Choosing moments to bound the energy of a C₁₁H₁₁ cation with one hexagon in the Hubbard model

The neutral parent is C₁₁H₁₁, with the SMILES [CH2]C=Cc1cccc(C=C)c1. Its 11 carbons, numbered in that order, have one π orbital each, and the 11 bonds are 1–2–…–10, 4–11 and 8–11. The Hamiltonian is H = −t Σ hᵢⱼ + U Σ nᵢ↑nᵢ↓, where hᵢⱼ = Σσ (c†ᵢσ cⱼσ + h.c.) hops along a bond. Here t = 1 and U = 2, so energies are in units of t.

E₀ is the lowest energy of this finite lattice model with 10 π electrons. Which of 11 families of constraints raise a lower bound on it most cheaply?

Bounds are rounded outwards (lower ones down, upper ones up), and in the table of candidates, shares between 1.5% and 2% are rounded down. Unless stated otherwise, gaps and percentages come from the printed numbers.

The Hückel levels are ±2.229, ±1.686, ±1.320, ±1, ±0.669 and 0, so 10 free electrons close a shell below a gap of 0.669, at a total of −13.81. With the interaction, the best determinant found gives E₀ ≤ −9.1923, and a Lanczos vector of spin 0 over 213,444 determinants gives E₀ ≤ −9.9639. Their difference, 0.7716, serves as the correlation energy.

A ground state makes the matrix ⟨A†B⟩ positive semidefinite for A, B in any list of operators, and has ⟨A†(Σnᵢ − 10)⟩ = 0, so the least ⟨H⟩ under these conditions is a lower bound. The first list has 1, cᵢσ, nᵢ, nᵢ↑nᵢ↓, cᵢ↑cᵢ↓, the spins Sᵢ and their adjoints. Averaging over spin rotations leaves 407 unknown moments, and the bound is −13.8070, which up to rounding is no better than dropping the interaction. No state has the optimal moments found. They make atom 9 empty, single and double with probabilities p₀ = 0.000, p₁ = 1.000 and p₂ = 0.000, for which Cauchy–Schwarz limits √(⟨h₈₉⟩² + ⟨h₉,₁₀⟩²) to √(8p₁)(√p₀ + √p₂) = 0.00, yet they have √(0.808² + 1.825²) = 2.00.

At atom 4 the equations of motion are
  [c₄↑, H] = −c₃↑ − c₅↑ − c₁₁↑ + 2n₄↓c₄↑,
  [n₄↓c₄↑, H] = 2n₄↓c₄↑ − (n₄↓c₃↑ − S⁻₄c₃↓ + c†₃↓c₄↑c₄↓) − (n₄↓c₅↑ − S⁻₄c₅↓ + c†₅↓c₄↑c₄↓) − (n₄↓c₁₁↑ − S⁻₄c₁₁↓ + c†₁₁↓c₄↑c₄↓).
They suggest some of these 11 candidates, each taken together with adjoints, spin-rotated images and i ↔ j:
- Hubbard operators: nᵢ↓cᵢ↑ on the 11 atoms
- bond hops: c†ᵢσ cⱼσ′ on the 11 bonds
- bond pairs: cᵢσ cⱼσ′ on the 11 bonds
- spin-dressed electrons: Sᶻᵢcⱼ↑ + S⁻ᵢcⱼ↓ on the 11 bonds
- pair-dressed holes: c†ⱼ↓cᵢ↑cᵢ↓ on the 11 bonds
- exchange operators: Sᵢ·Sⱼ on the 11 bonds
- distant spin dressings: Sᶻᵢcₖ↑ + S⁻ᵢcₖ↓ on the 13 pairs i, k two bonds apart
- distant hops: c†ᵢσ cₖσ′ on the 13 pairs i, k two bonds apart
- two-site density matrices: ρ ⪰ 0 on the 11 bonds
- three-site density matrices: ρ ⪰ 0 on the 13 connected triples
- stationarity conditions: ⟨[H, A†B]⟩ = 0, true of any eigenstate, for A and B of the form cᵢ↑ or nᵢ↓cᵢ↑

Each round tries every candidate left. The table gives the share of the remaining gap that it closes, and in brackets the moments that it adds. Of those that close at least 2% and a third of the round's largest share, the best per added moment is kept. A row ends when its family is kept, and too large means over 3500 moments. We stop after six rounds. Figures for sets whose bounds aren't printed use unrounded values.

candidate | round 1 | round 2 | round 3 | round 4 | round 5 | round 6
Hubbard operators | 86% (165) | 78% (132)
bond hops | 77% (526) | 64% (504) | 7% (504) | 4% (465) | 1.8% (387) | 3% (357)
bond pairs | 36% (231) | 21% (209) | 0% (209) | 1% (196) | 3% (157) | 3% (157)
spin-dressed electrons | 0% (438) | 44% (405) | 56% (603)
pair-dressed holes | 51% (414) | 26% (392) | 11% (590) | 17% (939) | 17% (796) | too large
exchange operators | 0% (253) | 0% (253) | 0% (253) | 0% (253) | 0% (188) | 0% (188)
distant spin dressings | 0% (562) | 10% (562) | 38% (733) | 40% (1171) | 36% (1119)
distant hops | 0% (638) | 6% (638) | 0.1% (612) | 1% (556) | 0% (543) | too large
two-site density matrices | 39% (33)
three-site density matrices | 74% (956) | 57% (923) | 39% (884) | 30% (741)
stationarity conditions | 0% (220) | 1% (209) | 3% (156) | 3% (156) | 10% (130) | 9% (130)

round | added | moments | largest block | seconds for the kept set | E₀ ≥ | gap/correlation energy
1 | two-site density matrices | 440 | 22 | 0.2 | −12.3223 | 306%
2 | Hubbard operators | 572 | 22 | 0.3 | −10.4836 | 67%
3 | spin-dressed electrons | 1175 | 44 | 1.2 | −10.1929 | 30%
4 | three-site density matrices | 1916 | 44 | 4.4 | −10.1241 | 21%
5 | distant spin dressings | 3035 | 70 | 14 | −10.0672 | 13%
6 | stationarity conditions | 3165 | 70 | 15 | −10.0574 | 12%

The spin-dressed electrons work together with the two-site density matrices: they raise the bound by under 0.001 in round 1, but by 1.028 in round 2. Once the Hubbard operators are in, the gain from bond hops falls from 1.517 to 0.036. Leaving one family out of the final set multiplies its gap by 1.00 (two-site density matrices), 3.6 (Hubbard operators), 2.1 (spin-dressed electrons), 1.42 (three-site density matrices), 1.54 (distant spin dressings) and 1.10 (stationarity conditions).

Here are some uncertified moments of the optima found, beside the trial state's. Some spin correlations are left out.

moment | round 1 | round 2 | round 6 | trial state
⟨n₁⟩ | 0.673 | 0.896 | 0.814 | 0.791
⟨n₂⟩ | 0.888 | 0.915 | 0.918 | 0.913
⟨n₃⟩ | 0.779 | 0.844 | 0.745 | 0.719
⟨n₄⟩ | 0.942 | 0.916 | 0.931 | 0.940
⟨n₅⟩ | 0.910 | 0.898 | 0.909 | 0.909
⟨n₁↑n₁↓⟩ | 0.040 | 0.065 | 0.076 | 0.075
⟨n₂↑n₂↓⟩ | 0.102 | 0.138 | 0.144 | 0.145
⟨n₃↑n₃↓⟩ | 0.026 | 0.070 | 0.083 | 0.081
⟨n₄↑n₄↓⟩ | 0.037 | 0.139 | 0.159 | 0.173
⟨n₅↑n₅↓⟩ | 0.041 | 0.091 | 0.123 | 0.139
⟨h₁₂⟩ | 1.381 | 1.441 | 1.480 | 1.495
⟨h₂₃⟩ | 1.330 | 1.157 | 1.084 | 1.075
⟨h₃₄⟩ | 1.054 | 1.026 | 1.107 | 1.116
⟨h₄₅⟩ | 1.125 | 1.023 | 0.996 | 1.003
⟨h₄,₁₁⟩ | 1.126 | 1.070 | 1.025 | 1.032
⟨S₁·S₂⟩ | – | – | −0.340 | −0.339
⟨S₂·S₃⟩ | – | – | −0.160 | −0.147
⟨S₃·S₄⟩ | – | – | −0.166 | −0.162
⟨S₄·S₅⟩ | – | – | −0.143 | −0.135

The mean occupations per one-electron orbital, each rounded on its own, are:

level | round 1 | round 2 | round 6 | trial state
−2.229 | 1.991 | 1.968 | 1.955 | 1.961
−1.686 | 1.990 | 1.949 | 1.939 | 1.946
−1.320 | 1.980 | 1.910 | 1.923 | 1.932
−1.000 | 1.988 | 1.809 | 1.875 | 1.907
−0.669 | 1.944 | 1.589 | 1.824 | 1.888
0.000 | 0.038 | 0.519 | 0.182 | 0.085
0.669 | 0.019 | 0.123 | 0.107 | 0.098
1.000 | 0.011 | 0.062 | 0.054 | 0.054
1.320 | 0.023 | 0.048 | 0.058 | 0.057
1.686 | 0.006 | 0.021 | 0.042 | 0.040
2.229 | 0.009 | 0.001 | 0.041 | 0.033

With the multipliers checked in interval arithmetic, the families kept give −10.0574 ≤ E₀ ≤ −9.9639. For other values of U, here is the bracket with the first list and Hubbard operators, and the share of it that one more family closes.

U | 1 | 4 | 8 | 16
E₀ ≤ | −11.688 | −7.557 | −5.280 | −3.804
E₀ ≥ | −11.863 | −8.729 | −6.938 | −5.615
bond hops | 7% | 3% | 1% | 1%
bond pairs | 0% | 0% | 0% | 0%
spin-dressed electrons | 60% | 50% | 48% | 51%
pair-dressed holes | 13% | 4% | 3% | 2%
exchange operators | 0% | 0% | 0% | 0%
distant spin dressings | 46% | 30% | 28% | 28%
distant hops | 0% | 0% | 0% | 0%
two-site density matrices | 5% | 7% | 25% | 52%
three-site density matrices | 40% | 45% | 59% | 75%
stationarity conditions | 0.4% | 0.4% | 1% | 1%